Sums of squares for the chain of Heisenberg dimers with Ising links in a field

Each cell n ∈ ℤ has two spins ½, with Pauli matrices (Xₙ, Yₙ, Zₙ) and (X′ₙ, Y′ₙ, Z′ₙ), and

H = Σₙ [XₙX′ₙ + YₙY′ₙ + ZₙZ′ₙ + X′ₙXₙ₊₁ − 0.5 (Zₙ + Z′ₙ)].

Bound the ground-state energy per cell, e, by writing H as a constant plus squares.

Bounds are rounded outwards (lower ones down, upper ones up). Gaps come from the printed numbers, unless stated otherwise.

Term by term, e ≥ −5. Anticommuting terms do better: (X₁X′₁ − 0.5Z₁)² = 1.25 and (Y₁Y′₁ + X′₁X₂ − 0.5Z′₁)² = 2.25, which leaves Z₁Z′₁, so e ≥ −√1.25 − 1.5 − 1 ≥ −3.619.

A square A†A has a nonnegative mean, and a Pauli string's lies in [−1, 1]. Write ≃ for equality once summed over translates.
A = 10 + 2X′₁X₂ + 9Y₂Y′₂ + 2X′₂X₃ has A†A = 189 + 40X′₁X₂ + 180Y₂Y′₂ + 40X′₂X₃ + 8X′₁X₂X′₂X₃ ≃ 189 + 180Y₁Y′₁ + 80X′₁X₂ + 8X′₁X₂X′₂X₃.
B = 5X₁Y′₁ + 6Y₁X′₁ − iX′₁X₂ + iX′₂X₃ + 3Y₁X₂ has B†B = 72 + 60Z₁Z′₁ + 36X′₁X₂ − 10X₁Z′₁X₂ − 2X′₁X₂X′₂X₃.
C = 3 − 6Z′₁ − 6iX₁Y′₁ + 3Y₁Y′₁ + X′₁X₂ has C†C = 91 − 36Z₁ − 36Z′₁ + 72X₁X′₁ + 18Y₁Y′₁ + 6X′₁X₂ + 12X₁Z′₁X₂.
The summand of H is then ≃ 0.00409 A†A + 0.0164 B†B + 0.0139 C†C − 3.21871 + 0.0004 Z₁ + 0.0004 Z′₁ − 0.0008 X₁X′₁ + 0.0136 Y₁Y′₁ + 0.016 Z₁Z′₁ − 0.001 X′₁X₂ − 0.0028 X₁Z′₁X₂ + 0.00008 X′₁X₂X′₂X₃, so e ≥ −3.25379, after subtracting the sizes of the leftover strings.

Matrix-product states of bond dimension χ give e ≤ −3.128 (χ = 2) and −3.1316 (χ = 4 to 32). From its unrounded means, the best has ⟨A†A⟩ = 1.3, ⟨B†B⟩ = 6.17 and ⟨C†C⟩ = 0.50. With their weights these contribute 0.005 + 0.101 + 0.007 = 0.113 to its excess of about 0.122 over −3.25379, and the leftover strings the rest. The best product state found has −2.0833, which puts the correlation energy at about 1.0483. Gaps to −3.1316 below are fractions of that.

A semidefinite program finds the best squares built from all strings, of limited length, in a window of sites (ordered 1, 1′, 2, …), with leftover terms of H bounded by their size:

most factors | most sites spanned | window | strings | e ≥ | gap | time
1 | 1 | 4 | 13 | −4.00001 | 83% | 0.01 s
1 | 1 | 12 | 37 | −4.00001 | 83% | 0.02 s
2 | 2 | 4 | 40 | −3.243 | 11% | 0.02 s
2 | 2 | 10 | 112 | −3.14141 | 0.94% | 0.2 s
2 | 3 | 6 | 100 | −3.164 | 3.1% | 0.1 s
3 | 3 | 4 | 112 | −3.243 | 11% | 0.07 s
3 | 3 | 6 | 208 | −3.162 | 2.9% | 0.7 s
2 | 3 | 10 | 184 | −3.1406 | 0.86% | 0.9 s
3 | 4 | 6 | 397 | −3.162 | 2.9% | 3 s

So −3.1406 ≤ e ≤ −3.1316. The lower bound comes from the row (2, 3, 10), by a separate certificate that is not printed. The row (2, 2, 10) falls from −3.14141 to −3.202 when the squares may not use Xₙ anywhere and −3.202 without X′ₙ. Dropping ZₙY′ₙ, YₙZ′ₙ, Yₙ, Y′ₙ, ZₙX′ₙ or XₙZ′ₙ alone widens its unrounded gap by under 2%. Other strings, which it uses no more than these, were not tested.

uncertified mean | best row's optimum | trial state
XₙX′ₙ | −0.998 | −0.999
YₙY′ₙ | −0.912 | −0.928
ZₙZ′ₙ | −0.910 | −0.927
X′ₙXₙ₊₁ | −0.309 | −0.269
Zₙ | 0.012 | 0.010
Z′ₙ | 0.012 | 0.010
XₙZ′ₙXₙ₊₁ | 0.041 | 0.035
X′ₙXₙ₊₁X′ₙ₊₁Xₙ₊₂ | 0.176 | 0.106